Ground-state bootstrap of a double well coupled to a harmonic mode

On the whole of ℝ², with ħ = 1, H = ½(p_x² + p_y²) + V and
  V = 0.25(x² − 1)² − x + (y − x)².
Bound the ground energy E₀ on both sides.

Bounds, including derived ones, are rounded outwards (lower ones down, upper ones up). Widths, growth factors and percentages come from the printed numbers, and keep two significant digits.

Expanded, V = 0.25x⁴ + 0.5x² − 2xy + y² − x + 0.25. The partial derivatives of V are
  V_x = x³ + x − 2y − 1
  V_y = −2x + 2y
Stationarity, ⟨[H, O]⟩ = 0, gives
  O = xp_x: ⟨p_x²⟩ = ⟨x⁴⟩ + ⟨x²⟩ − 2⟨xy⟩ − ⟨x⟩
  O = yp_y: ⟨p_y²⟩ = −2⟨xy⟩ + 2⟨y²⟩
  O = p_x: ⟨x³⟩ + ⟨x⟩ − 2⟨y⟩ − 1 = 0
  O = p_y: −2⟨x⟩ + 2⟨y⟩ = 0
So E₀ = ⟨ε⟩, with ε = 0.75x⁴ + x² − 4xy + 2y² − 1.5x + 0.25.

Every state has ⟨O†O⟩ ≥ 0, and the ground state also has ⟨O†[H, O]⟩ ≥ 0, as O cannot lower its energy. For O = ∂_x + W, with a polynomial W, these are ⟨P⟩ ≥ 0 and ⟨N⟩ ≥ 0, where
  P = xV_x + W² − W_x, N = ½V_xx − 2WV_x + 0.5|∇W|², and likewise in the other variables.

From below:
  O = ∂_x − 1.05 + 0.817x − 0.599y + 0.591x²: P₁ = 1.349281x⁴ + 0.965694x³ − 0.708018x²y + 0.426389x² − 2.978766xy + 0.358801y² − 3.8977x + 1.2579y + 0.2855
  O = ∂_y − 0.49 − 1.18x + 1.28y + 0.276x²: P₂ = 0.076176x⁴ − 0.65136x³ + 0.70656x²y + 1.12192x² − 5.0208xy + 3.6384y² + 1.1564x − 1.2544y − 1.0399
  ε − 0.5P₁ − 0.5P₂ = 0.0372715x⁴ − 0.157167x³ + 0.000729x²y + 0.2258455x² − 0.000217xy + 0.0013995y² − 0.12935x − 0.00175y + 0.6272
This equals 0.598 + vᵀGv, where the positive pivots of G's Gaussian elimination show that it is a sum of squares:
  v = (y, x², x, 1), G = [0.0013995, 0.0003645, −0.0001085, −0.000875; 0.0003645, 0.0372715, −0.0785835, 0.029; −0.0001085, −0.0785835, 0.1678455, −0.064675; −0.000875, 0.029, −0.064675, 0.0292], pivots ≈ 0.0014, 0.037, 0.0018, 8.6×10⁻⁴
Hence E₀ ≥ 0.598.

Give weight 1 to x and weight 2 to y and each momentum. Both conditions, for all O up to a total weight, and stationarity, for products of two such O, form a semidefinite program in the moments. Its least and greatest ⟨H⟩ bound E₀, and its duals are checked exactly. The width between the bounds is relative to the zero-point energy, E₀ − min V ≈ 1.80.

constraints | free moments | lower | upper | width | seconds
⟨V⟩ with position moments only | 8 | −1.1823 | none | — | 0.01
weight 2, without ⟨O†[H, O]⟩ ≥ 0 | 6 | 0.601 | none | — | 0.02
weight 2 (6 operators) | 7 | 0.601 | 1.22 | 0.34 | 0.03
weight 3 (10 operators) | 15 | 0.6138 | 0.6241 | 0.0057 | 0.05
weight 4 (20 operators) | 24 | 0.6155002 | 0.6155100 | 5.4×10⁻⁶ | 0.1
weight 5 (30 operators) | 42 | 0.61550192 | 0.61550204 | 6.7×10⁻⁸ | 0.4

Trial states give E₀ ≤ 0.73 (Hartree product) and E₀ ≤ 0.61550196 (44 oscillator states a variable). The bootstrap's upper bound passes the first at weight 3.

With constraints left out at weight 4, each bound's distance from the opposite end of the best interval, [0.61550192, 0.61550196], grows by the factor in brackets:

restriction | lower | upper
no product of two momenta | 0.615434 (×39) | 0.61567 (×21)
⟨O†O⟩ only without momenta | 0.47 (×83000) | 0.657 (×5100)
⟨O†[H, O]⟩ ≥ 0 only to weight 3, stationarity kept | 0.6141 (×800) | 0.6176 (×260)
⟨O†O⟩ only to weight 3 | 0.615456 (×26) | 0.61603 (×65)
no O of weight 4 acts on x | 0.6139 (×910) | 0.6168 (×160)

The same constraints bound other means. The further columns are uncertified.

mean of | certified at weight 4 | a loose optimum at weight 2, without ⟨O†[H, O]⟩ ≥ 0 | Hartree product state
x | [1.06658, 1.06665] | 1.05 | 1.12
y | [1.06658, 1.06665] | 1.05 | 1.12
x² | [1.42056, 1.42062] | 1.39 | 1.47
y² | [1.59238, 1.59246] | 1.56 | 1.60
xy | [1.27204, 1.27212] | 1.24 | 1.24
x⁴ | [3.26433, 3.26454] | 3.17 | 3.28
p_x² | [1.07421, 1.07429] | 1.03 | 1.14

The variance of y is at least 0.454, so the dipole sum rule makes its polarizability at least 4 × 0.454² ≥ 0.824. A Gaussian with variances 0.22 and 0.35, centred at (1.1, 1.1), gives E₀ ≤ 0.732, above the best upper bound by 6.5% of the zero-point energy. The harmonic approximation min V + ½Σω, with min V ≈ −1.1823 and ω ≈ 1.099, 2.656, gives 0.6952, which is provably too high.